Temple's bound by hand for the lowest S level of charges −2, −1, +5 with masses 8, 1, 20

Particles 1, 2 and 3 have charges −2, −1, +5 and masses 8, 1, 20, and move in continuous space. With ħ = 1,
H = p₁²/16 + p₂²/2 + p₃²/40 − 10/r₁ − 5/r₂ + 2/r₁₂,
where r₁ and r₂ are measured from particle 3 and p₃ = −p₁ − p₂.
The S sector has L = 0 and even parity. Its continuum starts at E∞ = −285.71428571…, the 1s energy of the pair (1, 3), whose reduced mass is 40/7. Enclose its lowest level E₁ with a single exponential, relative to the binding energy B = E∞ − E₁.

Bounds are rounded outwards (lower ones down, upper ones up). Gaps and the final percentages come from the printed numbers.

Removing the recoil. Particle 3's kinetic energy and a share of particle 1's attraction form a hydrogenic problem, so p₃²/40 − 2.86/r₁ ≥ −20 × 2.86²/2. That leaves an atom with a fixed centre:
H ≥ H′ = p₁²/16 + p₂²/2 − 7.14/r₁ − 5/r₂ + 2/r₁₂ − 81.796

The next level. Removing the positive term 2/r₁₂ lowers the first levels to −298.2144 (1s1s), −288.8394 (1s2s) and −287.1032… (1s3s). On 1s1s and 1s2s, r₁₂ has the matrix D ≈ [0.30152, −0.11142; −0.11142, 1.2004], and by Cauchy–Schwarz 1/r₁₂ is at least the operator that is D⁻¹ on them and 0 elsewhere (Bazley's projection). Adding 2D⁻¹ to their energies gives [−291.3458, 0.6375; 0.6375, −287.1141], with eigenvalues −291.440 and −287.020. 1s3s and the higher states stay put, so, rounding down, E₂ ≥ −287.11. With no level in between, (H − E₁)(H + 287.11) ≥ 0, which is Temple's E₁ ≥ ⟨H⟩ − σ²/(−287.11 − ⟨H⟩) for a state with ⟨H⟩ < −287.11 and variance σ².

An uncorrelated function. Take φ = exp(−57.1r₁ − r₂), with θᵢ the angle at particle i:
Hφ/φ ≈ −285.8109 − 0.0075/r₁ − 3.95/r₂ + 2/r₁₂ − 2.855 cos θ₃.
Here ⟨1/r₁⟩ = 57.1, ⟨1/r₂⟩ = 1, ⟨1/r₁₂⟩ ≈ 0.99941 and ⟨cos θ₃⟩ = 0, so ⟨H⟩ ≈ −285.8109 − 0.4283 − 3.9500 + 1.9988 = −288.1904, which rounds up to −288.19. Also ⟨1/r₁₂²⟩ ≈ 1.9919, ⟨1/r₁²⟩ = 6520.82, ⟨1/(r₁r₁₂)⟩ ≈ 57.083, ⟨1/r₂²⟩ = 2, ⟨1/(r₂r₁₂)⟩ ≈ 1.9487, ⟨cos² θ₃⟩ = 1/3 and ⟨cos θ₃/r₁₂⟩ ≈ 0.016624. The covariances of 1/r₁, 1/r₂, 1/r₁₂ and cos θ₃ are
[3260, 0, 0.0167, 0; 0, 1.00, 0.949, 0; 0.0167, 0.949, 0.993, 0.0166; 0, 0, 0.0166, 0.333].
Weighted by the coefficients in Hφ/φ, the diagonal gives 0.183 + 15.603 + 3.972 + 2.714 and the cross terms −15.184, so σ² ≈ 7.29. Subtracting 7.29/1.08 gives −294.94 ≤ E₁ ≤ −288.19.

A correlated function. Take φ = exp(−57.1r₁ − 0.8r₂ − 0.3r₁₂):
Hφ/φ = −285.6725 − 0.0075/r₁ − 4.16/r₂ + 2.3375/r₁₂ − 2.14125 cos θ₁ − 0.24 cos θ₂ − 2.284 cos θ₃.
Here ⟨1/r₁⟩ ≈ 57.1042, ⟨1/r₂⟩ ≈ 1.09979, ⟨1/r₁₂⟩ ≈ 1.09943, ⟨cos θ₁⟩ ≈ 0.0140006, ⟨cos θ₂⟩ ≈ 0.999292 and ⟨cos θ₃⟩ ≈ 0.00525022, so ⟨H⟩ ≈ −285.6725 − 0.4283 − 4.5751 + 2.5699 − 0.0300 − 0.2398 − 0.0120 = −288.3878, which rounds up to −288.387. The covariances of 1/r₁, 1/r₂, 1/r₁₂, cos θ₁, cos θ₂ and cos θ₃ are
[3260.7, 0.0060036, 0.016010, −0.26636, 0.020012, −0.099884; 0.0060036, 1.2073, 1.1427, 0.020012, −0.0036979, −1.9428e-5; 0.016010, 1.1427, 1.2029, −5.1603e-5, −0.0036832, 0.020012; −0.26636, 0.020012, −5.1603e-5, 0.33331, −6.4504e-5, −0.33295; 0.020012, −0.0036979, −0.0036832, −6.4504e-5, 4.9374e-5, −6.4761e-5; −0.099884, −1.9428e-5, 0.020012, −0.33295, −6.4761e-5, 0.33335].
Weighted by the coefficients in Hφ/φ, the diagonal gives 0.18 + 20.89 + 6.57 + 1.53 + 0.000003 + 1.74 and the cross terms −25.35, so σ² ≈ 5.56. Subtracting 5.56/1.277 gives −292.75 ≤ E₁ ≤ −288.387.

For scale, a separate calculation with 111 Hylleraas terms gives −290.07706 ≤ E₁ ≤ −290.07624, whose upper end gives B ≈ 4.36. These are several choices of exp(−αr₁ − βr₂ + γr₁₂), some tuned on a coarse grid:
choice | α, β, γ | E₁ ≤ | σ² | E₁ ≥ | gap/B
hydrogenic | 400/7, 4.7619…, 0 | −288.203 | 128.5 | −406 | 27
tuned for ⟨H⟩ at γ = 0 | 57.1, 2.8, 0 | −290.022 | 25.23 | −298.69 | 2.0
tuned for Temple at γ = 0 | 57.1, 1, 0 | −288.19 | 7.29 | −294.94 | 1.5
tuned for ⟨H⟩ | 57.1, 2.2, −0.7 | −290.068 | 14.85 | −295.09 | 1.2
tuned for Temple | 57.1, 0.8, −0.3 | −288.387 | 5.56 | −292.75 | 1.0
exact cusps | 400/7, 4.7619…, 16/9 | −289.497 | 228.8 | −385.4 | 22

One more term, ψ = (1 + t f) exp(−57.1r₁ − 0.8r₂ − 0.3r₁₂), with t chosen for the lower bound:
f | t | E₁ ≤ | σ² | E₁ ≥ | gap/B
(r₁ − r₂)² | 0.012 | −288.328 | 5.25 | −292.64 | 0.99
r₁r₂ | −0.023 | −288.389 | 5.436 | −292.64 | 0.98
r₁ | −0.042 | −288.387 | 5.39 | −292.61 | 0.97
The table leaves out f = r₁₂, r₁₂², r₁r₂ cos θ₃, r₂, r₂² and (r₁₂ − r₂), each of which removes under 3% of the lower bound's error. For f = r₁, in Lehmann's form, E₁ ≥ −287.11 + ‖(H + 287.11)ψ‖²/⟨ψ|H + 287.11|ψ⟩ ≈ −287.11 − (7.197 + 8.651t + 99.72t²)/(1.278 + 0.06037t − 0.08650t²), which at t = −0.042 is at least −292.61.

Measured from −290.07624, that function's upper bound is 39% of B higher and its lower bound 58% lower, against 190% without repulsion. Bazley's small matrix itself gives E₁ ≥ −291.44, which is 31% lower, and so beats every Temple bound from these one- and two-term functions.